Sharing the kinetic energy among the terms of a three-quarter-power potential for bottom–charm mesons

In the continuum in three dimensions, H = −0.4∇² + V(r), in GeV and GeV⁻¹, for a reduced mass of 1.25, with V(r) = −0.6/r^(3/4) + 0.3r^(3/4). Bound the lowest level E for ℓ = 0, ℓ = 1 and ℓ = 3 by splitting H into two one-term problems. Errors, in brackets, are relative to the kinetic energy.

Bounds are rounded outwards (lower ones down, upper ones up), and the scaled levels ε are rounded down. Errors come from the printed numbers.

Give each term a share x of T = −0.4∇². The lowest level of a sum is at least the sum of the lowest levels, which by scaling are 0.4·1.5^(8/5) ε/x^(3/5) for −0.6/r^(3/4) and 0.4·0.75^(8/11) x^(3/11) ε for 0.3r^(3/4). Each ε is the level for coefficients of unit size. It depends on λ, where the centrifugal term is (λ² − ¼)/r². Validated node counts bound ε from below. The best shares make ⟨T⟩ equal in the pieces' own ground states. Next, λ²/r² can have its own shares y, so that a piece's kinetic part is proportional to x(−d²/dr² − 1/(4r²)) + yλ²/r², and its own λ is λ√(y/x). The best y make the pieces agree on ⟨1/r²⟩ too. Moments are uncertified, as is a piece's slack, which is its energy in the true state minus its lowest level. Errors are measured from the middle of the true level's interval.

For ℓ = 0, λ = 0.5, and the true level has 0.2041240 < E < 0.2041241, ⟨T⟩ ≈ 0.352 and ⟨1/r²⟩ ≈ 1.49. With ε = −0.322269 and 2.10813, equal shares give −0.3738 + 0.5662, or E ≥ 0.192 (3.4%), and ⟨T⟩ ≈ 0.449 and 0.309. Shares 0.582 and 0.418 give −0.34125 + 0.53923, or E ≥ 0.1979 (1.8%), with ⟨T⟩ ≈ 0.352 and 0.352, and ⟨1/r²⟩ ≈ 1.65 and 1.30. With both kinds of share:
term | x | y | own λ | ε | level | ⟨1/r²⟩ | share of slack
−0.6/r^(3/4) | 0.5 | 0.69 | 0.58737 | −0.293239 | −0.34013 | 1.50 | 53%
0.3r^(3/4) | 0.5 | 0.31 | 0.39370 | 2.01607 | 0.54150 | 1.50 | 47%
This sums to E ≥ 0.2013 (0.80%), so y removes 55% of the error. The radial function exp(−½(r/b)²) has ⟨H⟩ ≈ 0.6/b² − 0.637586/b^(3/4) + 0.322755b^(3/4). At b = 1.32 that is 0.3444 − 0.5177 + 0.3975, so E ≤ 0.225 (5.9%). The radial function exp(−½(r/b)^1.4) has ⟨H⟩ ≈ 0.2864525/b² − 0.5019345/b^(3/4) + 0.4261714b^(3/4). At b = 0.903 that is 0.3512992 − 0.5418527 + 0.3947754, so E ≤ 0.204222 (0.028%).

For ℓ = 1, λ = 1.5, and the true level has 0.61738554 < E < 0.61738555, ⟨T⟩ ≈ 0.348 and ⟨1/r²⟩ ≈ 0.258. With ε = −0.145653 and 2.85386, equal shares give −0.1689 + 0.7665, or E ≥ 0.597 (5.9%), and ⟨T⟩ ≈ 0.203 and 0.418. Shares 0.357 and 0.643 give −0.20679 + 0.82096, or E ≥ 0.6141 (0.94%), with ⟨T⟩ ≈ 0.348 and 0.348, and ⟨1/r²⟩ ≈ 0.281 and 0.248. With both kinds of share:
term | x | y | own λ | ε | level | ⟨1/r²⟩
−0.6/r^(3/4) | 0.24 | 0.412 | 1.9653 | −0.114112 | −0.205594 | 0.259
0.3r^(3/4) | 0.76 | 0.588 | 1.3194 | 2.73167 | 0.822467 | 0.259
This sums to E ≥ 0.61687 (0.15%), so y removes 84% of the error. The radial function r exp(−½(r/b)^1.5) has ⟨H⟩ ≈ 0.4859334/b² − 0.37244867/b^(3/4) + 0.52763562b^(3/4). At b = 1.18 that is 0.34898980 − 0.32896896 + 0.59737303, so E ≤ 0.6173939 (0.0024%).

For ℓ = 3, λ = 3.5, and the true level has 1.0922441 < E < 1.0922442, ⟨T⟩ ≈ 0.413 and ⟨1/r²⟩ ≈ 0.0688. With ε = −0.0645718 and 3.99759, equal shares give −0.0749 + 1.0737, or E ≥ 0.998 (23%), and ⟨T⟩ ≈ 0.0899 and 0.586. Shares 0.193 and 0.807 give −0.13259 + 1.22348, or E ≥ 1.0908 (0.35%), with ⟨T⟩ ≈ 0.412 and 0.413, and ⟨1/r²⟩ ≈ 0.0725 and 0.0681. With both kinds of share:
term | x | y | own λ | ε | level | ⟨1/r²⟩
−0.6/r^(3/4) | 0.11 | 0.21 | 4.8359 | −0.0459016 | −0.1320682 | 0.0690
0.3r^(3/4) | 0.89 | 0.79 | 3.2975 | 3.89466 | 1.2242279 | 0.0688
This sums to E ≥ 1.092159 (0.021%), so y removes 94% of the error. The radial function r³ exp(−½(r/b)^1.6) has ⟨H⟩ ≈ 0.91982968/b² − 0.28492909/b^(3/4) + 0.659360137b^(3/4). At b = 1.49 that is 0.41431903 − 0.21127450 + 0.88922648, so E ≤ 1.092272 (0.0067%).